A moment hierarchy for spins 3/2 on a triangulated polyhedron with 18 vertices

All 18 sites have spin s = 3/2. H = Σ J Sᵢ·Sⱼ over 48 bonds:
J = 1 on the path 1–2–…–18, 1–3, 1–4, 2–4, 2–10, 2–13, 2–14, 3–5, 3–7, 3–14, 4–9, 4–10, 5–7, 5–8, 5–9, 6–8, 7–14, 7–18, 8–17, 8–18, 9–12, 9–17, 10–12, 10–13, 11–13, 12–15, 12–17, 13–15, 14–18, 15–17, 15–18, 16–18
It has 6.9×10¹⁰ states and 8 site symmetries. Enclose its ground-state energy E₀.

Bounds are rounded outwards (lower ones down, upper ones up). Gaps and percentages come from the printed bounds.

Luttinger–Tisza. As a matrix, J + diag(μ) ⪰ 0 for μ = 1.72 on {1,6,11,16}, 2.53 on {2,3,5,8,10,12,15,18}, 1.96 on {4,7,13,17} and 2.98 on {9,14}. Then H + ½Σ μSᵢ² is a sum of squares, and E₀ ≥ −½Σ μ s(s+1) = −½(4×1.72×3.75 + 8×2.53×3.75 + 4×1.96×3.75 + 2×2.98×3.75) ≥ −76.725. With s² instead, unentangled states have ⟨H⟩ ≥ −46.035.

Or split H into solvable pieces and their symmetry images, and add up the minima. S(A) sums the spins on the sites A:
  0.5 S(1,2,3,4)² ≥ 0; likewise S(5,6,7,8)², S(10,11,12,13)² and S(15,16,17,18)²
  0.5 S₂·S(10,13,14) ≥ −0.5×(3/2)×(9/2 + 1) = −4.125 [8 images]
  0.25 S(2,13,14)² ≥ 0.25×(1/2)×(3/2) = 0.1875 [8 images]
Pairs in several pieces get their full J: 2×0.5 = 1 on 2–10, 2–13, 2–14, 4–9 (and pairs equivalent by symmetry). Subtract the squares' s(s+1) terms, 14×3.75 = 52.5. So E₀ ≥ −8×4.125 + 8×0.1875 − 52.5 = −84. Luttinger–Tisza's optimum would make 0.25 S(2,13,14)² ≈ 0.10, below its minimum.

From above, couple spins of sizes a and b to c (a ⊗ b → c), step by step. In a coupled state Sᵢ acts as gᵢS(A) (projection theorem), with g = 1 at first. Joining A to B adds the energy K times the product S(A)·S(B), where K = Σ J gᵢgⱼ over the bonds between them:
  Align S(1,5,10) to 9/2: g = 1/3.
  Align S(2,7,15) to 9/2: g = 1/3.
  Align S(3,13,18) to 9/2: g = 1/3.
  Align S(6,9,11) to 9/2: g = 1/3.
  Align S(8,12,16) to 9/2: g = 1/3.
  S(2,7,15) with S(3,13,18), 9/2 ⊗ 9/2 → 4: product (20 − 24.75 − 24.75)/2 = −14.75, K = 6×1×(1/3)×(1/3) = 2/3, energy −59/6; g scales by 1/2 and 1/2.
  S(2,3,7,13,15,18) with S₁₄, 4 ⊗ 3/2 → 5/2: product (8.75 − 20 − 3.75)/2 = −7.5, K = 6×1×(1/6) = 1, energy −7.5; g scales by (20 − 7.5)/8.75 = 10/7 and −3/7.
  S(8,12,16) with S₁₇, 9/2 ⊗ 3/2 → 3: product (12 − 24.75 − 3.75)/2 = −8.25, K = 3×1×(1/3) = 1, energy −8.25; g scales by (24.75 − 8.25)/12 = 11/8 and −3/8.
  S(1,5,10) with S₄, 9/2 ⊗ 3/2 → 3: product (12 − 24.75 − 3.75)/2 = −8.25, K = 3×1×(1/3) = 1, energy −8.25; g scales by (24.75 − 8.25)/12 = 11/8 and −3/8.
  S(2,3,7,13,14,15,18) with S(6,9,11), 5/2 ⊗ 9/2 → 7: product (56 − 8.75 − 24.75)/2 = 11.25, K = 2×1×(5/21)×(1/3) = 10/63, energy 25/14; g scales by (8.75 + 11.25)/56 = 5/14 and 9/14.
  S(1,4,5,10) with S(8,12,16,17), 3 ⊗ 3 → 6: product (42 − 12 − 12)/2 = 9, K = 2×1×(11/24)×(11/24) = 121/288, energy 121/32; g scales by 1/2 and 1/2.
  S(1,4,5,8,10,12,16,17) with S(2,3,6,7,9,11,13,14,15,18), 6 ⊗ 7 → 1: product (2 − 42 − 56)/2 = −48, K = 12×1×(25/294)×(11/48) + 4×1×(−3/16)×(25/294) + 2×1×(−3/16)×(3/14) + 8×1×(3/14)×(11/48) = 1135/2352, energy −1135/49.
So E₀ ≤ −59/6 − 7.5 − 2×8.25 + 25/14 + 121/32 − 1135/49 < −51.429, with S = 1.

Matrix-product states of spin 0 keeping 10, 30, 100 and 300 multiplets (38 s) certify E₀ ≤ −54.213, −56.150, −56.950 and −57.177. From below, minimize ⟨H⟩ over moments that obey ⟨O†O⟩ ≥ 0 for O in a growing span of operators, and two commutator conditions that any ground state meets. Quadratics are Sᵢ·Sⱼ, Sᵢ×Sⱼ and the symmetric traceless tensors SᵢᵃSⱼᵇ (also with i = j). Gaps are relative to the best trial energy, −57.177:
  the identity and the 18 spins, which is Luttinger–Tisza with the best μ (28 moments, <0.1 s): E₀ ≥ −76.660, gap 34%
  + quadratics on the 48 bonds (532 moments, 0.2 s): E₀ ≥ −60.437, gap 5.7%
  + quadratics on 114 pairs within distance 2 (1467 moments, 2 s): E₀ ≥ −59.205, gap 3.5%
  + quadratics on all 153 pairs (1620 moments, 4 s): E₀ ≥ −59.097, gap 3.4%
  + ⟨[H, Sᵢ·Sⱼ×Sₖ]⟩ = 0 (1620 moments, 4 s): E₀ ≥ −59.063, gap 3.3%
  + ⟨[O†, [H, O]]⟩ ≥ 0 (1620 moments, 14 s): E₀ ≥ −58.869, gap 3.0%
So −3.2705 ≤ E₀/18 ≤ −3.1765. Entanglement gains at least −46.035 + 57.177 = 11.142, and the enclosure's width, 1.692, is 15% of that.

The quadratics gain 17.563 in reaching −59.097. That bound falls to −61.806 (15% of the gain lost) without Sᵢ·Sⱼ, falls to −71.360 (70% of the gain lost) without Sᵢ×Sⱼ and falls to −59.101 (under 1% of the gain lost) without the tensors.

Uncertified mean ⟨Sᵢ·Sⱼ⟩ in the last relaxation (trial state in brackets), for 58 of the 153 pairs:
  distance 1: −1.74 (−1.63) on 8 pairs like 1–2, −1.77 (−1.87) on 4 pairs like 1–4, 0.05 (−0.10) on 4 pairs like 2–3, −0.14 (−0.03) on 8 pairs like 2–4, −1.72 (−1.69) on 4 pairs like 2–10, −1.78 (−1.76) on 8 pairs like 2–13, −1.75 (−1.74) on 8 pairs like 2–14
  distance 2: 1.97 (2.02) on 8 pairs like 1–5
  distance 3: −1.34 (−1.18) on 4 pairs like 1–6
  distance 4: 0.41 (0.11) on 2 pairs like 1–16
The pieces' gap of 47% arises as the trial state's unrounded correlations give 0.5 S(1,2,3,4)² ≈ 2.2 against 0, 0.5 S₂·S(10,13,14) ≈ −2.6 against −4.125 and 0.25 S(2,13,14)² ≈ 0.90 against 0.1875.

With ⟨H⟩ at most the trial energy, quadratics and commutators certify that in any ground state ⟨Sᵢ·Sⱼ⟩, averaged over the 8 pairs like 2–4, is in [−1.6, 0.88], which leaves its sign open. Likewise S(S+1) ≤ 11.1, so the total spin is at most 2.